Bounds on the strength of the ²A₁ → ²B₁ line of AlB⁺

AlB⁺ has a bond of 2.79 Å, with z pointing from Al to B. Ĥ is the Coulomb Hamiltonian of 5 electrons (12 more are frozen) in 8 orbitals: 5σ² 6σ² 7σ¹ of Hartree–Fock (ROHF) in cc-pVTZ, and the 5 virtual combinations closest to the STO-3G space. Its rounded integrals define a finite-basis problem, not the continuum one. Energies are in mEh, with totals counted from E(ROHF) = −266.221 Eh. The spin-averaged Fock levels are 5σ −742 (81% on B), 6σ −593 (84% on Al), 7σ −321 (86% on B), 2π −58 (92% on B), 3π 25 (92% on Al) and 8σ 84 (83% on Al). Percentages are uncertified weights of orbitals on atoms and, below, of vectors in excitations i → a of the ROHF determinant (only the largest are listed). The active orbitals are then relaxed to minimize the mean energy of the two states below (CASSCF), and keep their names.

ψ₀ is the lowest of 264 ²A₁ states and ψ₁ the lowest of 252 ²B₁ states (in C₂v), ω above it. In the full point group, either may be one component of a degenerate level. Bound T = |⟨ψ₁|Σx|ψ₀⟩|, with the sum over electrons, in bohr, and this component's oscillator strength f = ⅔ωT² (ω in Eh), given sharp floors under the next level of each symmetry. The trial pairs φ₀, φ₁ start from the determinant with ROHF's occupations and its best combination of single excitations (rank 0/1), and are improved by the Ritz method in their Krylov spaces. Bounds are rounded outwards. Widths are taken from the printed bounds; other table entries, intermediate steps and diagnostics use unrounded values.

As an exception, the bounds on f come from the printed ones on T and ω. The sines s₀ and s₁ and the margin e are rounded up, and the percentage after “at least” down.

ψ₁ is 86% 7σ → 2π. The second levels, rounded down and proved by untimed Cholesky factorizations, are β = 77 for ²A₁ (39% 6σ → 7σ) and 51 for ²B₁ (41% 7σ → 3π). Filling the highest eigenvalues of x in these orbitals, 1.44, 1.12 and 0, with 5 electrons gives ‖Σx‖ ≤ 5.2.

A trial state with mean energy E and spread σ is within an angle tan θ ≤ σ/(β − E) of its target; call the resulting sines s₀ and s₁. Let t = |⟨φ₁|Σx|φ₀⟩|, and let Δ_j = √(‖Σx φ_j‖² − t²) be the size of whatever else the operator makes of φ_j. Splitting each ψ along and across its φ, Cauchy–Schwarz puts T within e = s₁Δ₀ + s₀Δ₁ + s₀s₁‖Σx‖ of t cos θ₀ cos θ₁.

At Krylov 12, tan θ₀ ≤ 0.4122/(77 + 71.2403) and tan θ₁ ≤ 0.8525/(51 + 53.1564), so s₀ = 0.00279 and s₁ = 0.00819. There t = 0.08056, Δ₀ = 2.07 (53% 6σ → 3π and 37% 5σ → 2π) and Δ₁ = 1.96 (61% 6σ 7σ → 2π 3π and 26% 5σ 7σ → 2π²). So e = 0.00819×2.07 + 0.00279×1.96 + 0.00279×0.00819×5.2 ≈ 0.023, and T lies between 1.0000×0.08056 − e and 0.08056 + e, in [0.058, 0.104]. Temple's corrections σ²/(β − E) are 0.00115 and 0.00698, which put ω in [18.076, 18.086] about E₁ − E₀ = 18.0840.
trial pair | dimensions | ms | t | Δ₀ | Δ₁ | s₀ | s₁ | T | ω | f
rank 0/1 | 1/10 | 0.3 | 0.1416 | 2.56 | 2.27 | 0.938 | 0.986 | [0, 9.7] | [−1166, 569] | ≤ 36
Krylov 2 | 2/2 | 0.6 | 0.1304 | 2.13 | 2.00 | 0.475 | 0.601 | [0, 3.9] | [−39, 58] | ≤ 0.59
Krylov 4 | 4/4 | 1 | 0.09768 | 2.06 | 1.95 | 0.130 | 0.139 | [0, 0.73] | [15.5, 20.2] | [0, 0.0072]
Krylov 6 | 6/6 | 2 | 0.07802 | 2.07 | 1.96 | 0.0722 | 0.0674 | [0, 0.39] | [17.5, 18.9] | [0, 0.0020]
Krylov 8 | 8/8 | 2 | 0.07551 | 2.07 | 1.96 | 0.0269 | 0.0364 | [0, 0.21] | [17.95, 18.21] | [0, 0.00054]
Krylov 12 | 12/12 | 3 | 0.08056 | 2.07 | 1.96 | 0.00279 | 0.00819 | [0.058, 0.104] | [18.076, 18.086] | [0.000040, 0.000131]
Krylov 16 | 16/16 | 4 | 0.07917 | 2.07 | 1.96 | 0.000259 | 0.00128 | [0.0760, 0.0824] | [18.082, 18.084] | [0.000069, 0.000082]

At Krylov 16, 84% of e comes from the upper state's angle alone; the upper state is 104 below its β, and the lower one 148. T's interval, of first order in the errors, is 8.1% of its middle wide, while ω's, of second order, is 0.011%. This space has no diffuse or outer correlating orbitals, so the real line can lie far from the model's. The starting pair gives f = 0.000202, at least 146% too high.